Slicing a valley into transverse oscillators

A particle in two dimensions has H = −∇² + V with V = 3x⁴ − 4x + 16(y − x/2)² (ħ²/2m = 1). E₀ is its lowest energy. Bound E₀ from below by solving for y at fixed x, and from above by a trial state.

Bounds are rounded outwards (lower ones down, upper ones up). Gaps and percentages come from the rounded numbers as printed.

At fixed x the y oscillator has energy at least 4. So E₀ is at least the lowest level of a particle on the line, for which now V = 3x⁴ − 4x + 4. For real W(x), integrating ‖ψ′ + Wψ‖² by parts gives H = A†A + U, with A = d/dx + W and U = V + W′ − W². As A†A ≥ 0, E₀ ≥ inf U, and a number lies under U if the difference can be written with no negative term.

With W = ax², U = (3 − a²)x⁴ + (2a − 4)x + 4, and inf U is largest near a = 1.65. For W = 3x²/2,
  W′ = 3x and W² = 9x⁴/4
  U = 3x⁴/4 − x + 4
  U − 17/5 = 3x⁴/4 − x + 3/5 = (3/4)(x² − 1/2)² + (3/4)(x − 2/3)² + 19/240 ≥ 0
so E₀ ≥ 17/5 = 3.4.

With W = kx² + bx + a, U = (3 − k²)x⁴ − 2bkx³ − (2ak + b²)x² + (−2ab + 2k − 4)x − a² + b + 4, and inf U is largest near a = −0.875, b = 1.17 and k = 1.12. For W = 6x²/5 + x − 4/5,
  W′ = 12x/5 + 1 and W² = 36x⁴/25 + 12x³/5 − 23x²/25 − 8x/5 + 16/25
  U = 39x⁴/25 − 12x³/5 + 23x²/25 + 109/25
  U − 2717/625 = 39x⁴/25 − 12x³/5 + 23x²/25 + 8/625 = (x − 4/5)²[(39/25)(x + 2/65)² + 1/8125] + (46/625)(x − 2/5)² ≥ 0
so E₀ ≥ 2717/625 > 4.34.

Upper bound, in the plane. Under ψ², let x and y − κx/2 be independent Gaussians with variances α and β, and means x₀ and 0. The Gaussian has ⟨H⟩ = 1/(4α) + 1/(4β) + κ²/(16β) + 3x₀⁴ + 18x₀²α + 9α² − 4x₀ + 16β + (1 − κ)²(4x₀² + 4α), and α = 1/5, β = 3/20, κ = 4/5 and x₀ = 2/5 give E₀ ≤ 5/4 + 5/3 + 4/15 − 367/625 + 12/5 + 36/625 = 37903/7500 < 5.06.

So 4.34 ≤ E₀ ≤ 5.06, a gap of 10% of the zero-point energy (6.97). Numerically (uncertified) E₀ ≈ 4.888. On the same scale the lower bounds 3.40 and 4.34 miss it by 21% and 7.9%, and the upper by 2.5%. The problem on the line has its level near 4.587, so slicing causes 55% of the best lower bound's miss.